A one-dimensional cluster A₂B₂ with contact forces

The real line holds two bosons A of mass 5 and two bosons B of mass 2. H = Σpᵢ²/2mᵢ + Σgᵢⱼδ(xᵢ − xⱼ) over six pairs (ħ = 1), where g(AA) = −4, g(AB) = −1 and g(BB) = 1. Is A₂B₂ stable, and where is the bottom E of its spectrum?

Decimal bounds, including those on the margin of stability, are rounded outwards (lower ones down, upper ones up). Percentages come from the printed bounds.

A pair of reduced mass μ has the cusp exp(−κ|x|), with κ = −μg: κ(AA) = 4 × 5/2 = 10, κ(AB) = 1 × 10/7 = 10/7 and κ(BB) = −1 × 1 = −1. So A₂ is bound at −½ × 10 × 4 = −20 and AB is bound at −½ × 10/7 × 1 = −5/7.

Hall–Post: the internal kinetic energy is the sum of the pairs' relative ones with weights (mᵢ + mⱼ)/14, and each weight divides that pair's energy. Dropping the BB repulsion leaves E ≥ −20/(5/7) − 4 × (5/7)/(1/2) = −236/7 ≥ −33.7143.

Barta: E is at least the least Hψ/ψ of any positive ψ. The product ψ of the six cusps cancels every δ, and decays in each gap at the rate a = Σκ of the pairs spanning it. With vᵢ = −∂ᵢ ln ψ/mᵢ, the four orderings up to reflection have
ordering | a | v | Hψ/ψ = −Σ½mv² | probability
AABB | 90/7, 40/7, 13/7 | −18/7, 10/7, 27/14, 13/14 | −810/49 − 250/49 − 729/196 − 169/196 = −367/14 | 0.3140
ABAB | 90/7, 83/7, 13/7 | −18/7, 1/2, 2, 13/14 | −810/49 − 1/4 − 10 − 169/196 = −387/14 | 0.1513
ABBA | 90/7, 83/7, 90/7 | −18/7, 1/2, −1/2, 18/7 | −810/49 − 1/4 − 1/4 − 810/49 = −3289/98 | 0.0109
BAAB | 13/7, 83/7, 13/7 | −13/14, −2, 2, 13/14 | −169/196 − 10 − 10 − 169/196 = −2129/98 | 0.5238
The least value, in ABBA, proves E ≥ −3289/98 ≥ −33.5613. The probabilities go as 1/Πa, halved for ABBA and BAAB with no separate mirror image, and averaging with their unrounded values gives E ≤ −24.1590.

The v need not be a gradient. Squaring ∂ᵢ + mᵢvᵢ proves E ≥ −max Σ½mv² whenever the separation speeds of two neighbours, before and after their exchange, add up to at least −2g: 8 for AA, 2 for AB and −2 for BB. The optimum rounds to this, with v reversed and negated in mirror images.
ordering | v | Σ½mv²
AABB | −2.49, 1.51, 1.71, 0.71 | 24.6287
ABAB | −2.39, 0.09, 1.89, 1.19 | 24.6347
ABBA | −2.2, 0.5, −0.5, 2.2 | 24.7
BAAB | −1.52, −2, 2, 1.52 | 24.6208
In AABB, for instance, AA has 2 × 4 = 8, AB has 0.2 + 1.8 = 2 with ABAB and BB has 2 × (−1) = −2. Hence E ≥ −24.7.

For an upper bound, let the rate in a gap depend freely on the two groups that it separates: a = 12.6 for A–AB₂, 2.5 for B–A₂B, 5.7 for A₂–B₂ and 12.3 for AB–AB.
ordering | probability | v | Σ½mv² | contacts Σga
AABB | 0.3735 | −2.52, 1.38, 1.6, 1.25 | 24.76 | −50.4 − 5.7 + 2.5 = −53.6
ABAB | 0.1731 | −2.52, 0.15, 1.96, 1.25 | 27.07 | −12.6 − 12.3 − 2.5 = −27.4
ABBA | 0.0172 | −2.52, 0.15, −0.15, 2.52 | 31.80 | −12.6 + 12.3 − 12.6 = −12.9
BAAB | 0.4362 | −1.25, −1.96, 1.96, 1.25 | 22.33 | −2.5 − 49.2 − 2.5 = −54.2
The unrounded entries give E ≤ −24.4066, and sums of 3, 8 and 24 such functions, with identical particles told apart and then symmetrized, give −24.4432, −24.4736 and −24.4849 (0.93 s).

Against E ≤ −24.4849, relative gaps are 38% for Hall–Post, 37% for Barta and 0.59% for the unrounded v, whose bound is −24.6283 (9 ms). Dropping the BB repulsion lowers that to −25.811. Uncertified, the optimum's multipliers (and the trial state) give probability 0.357 (0.409) to BAAB, 0.441 (0.398) to AABB and 0.182 (0.176) to ABAB, the trial state's three likeliest orderings, while ⟨δ⟩ is 10.15 (10.14) for AA, 2.37 (2.36) for AB and 0.83 (1.03) for BB.

The same bound on the fragments gives thresholds of at least −22.8849 for B + A₂B, −20 for A₂ + B₂, −10/7 for AB + AB and at least −1.1195 for A + AB₂. So A₂B₂ is stable, by at least 1.6000, or about 6.5% of |E|.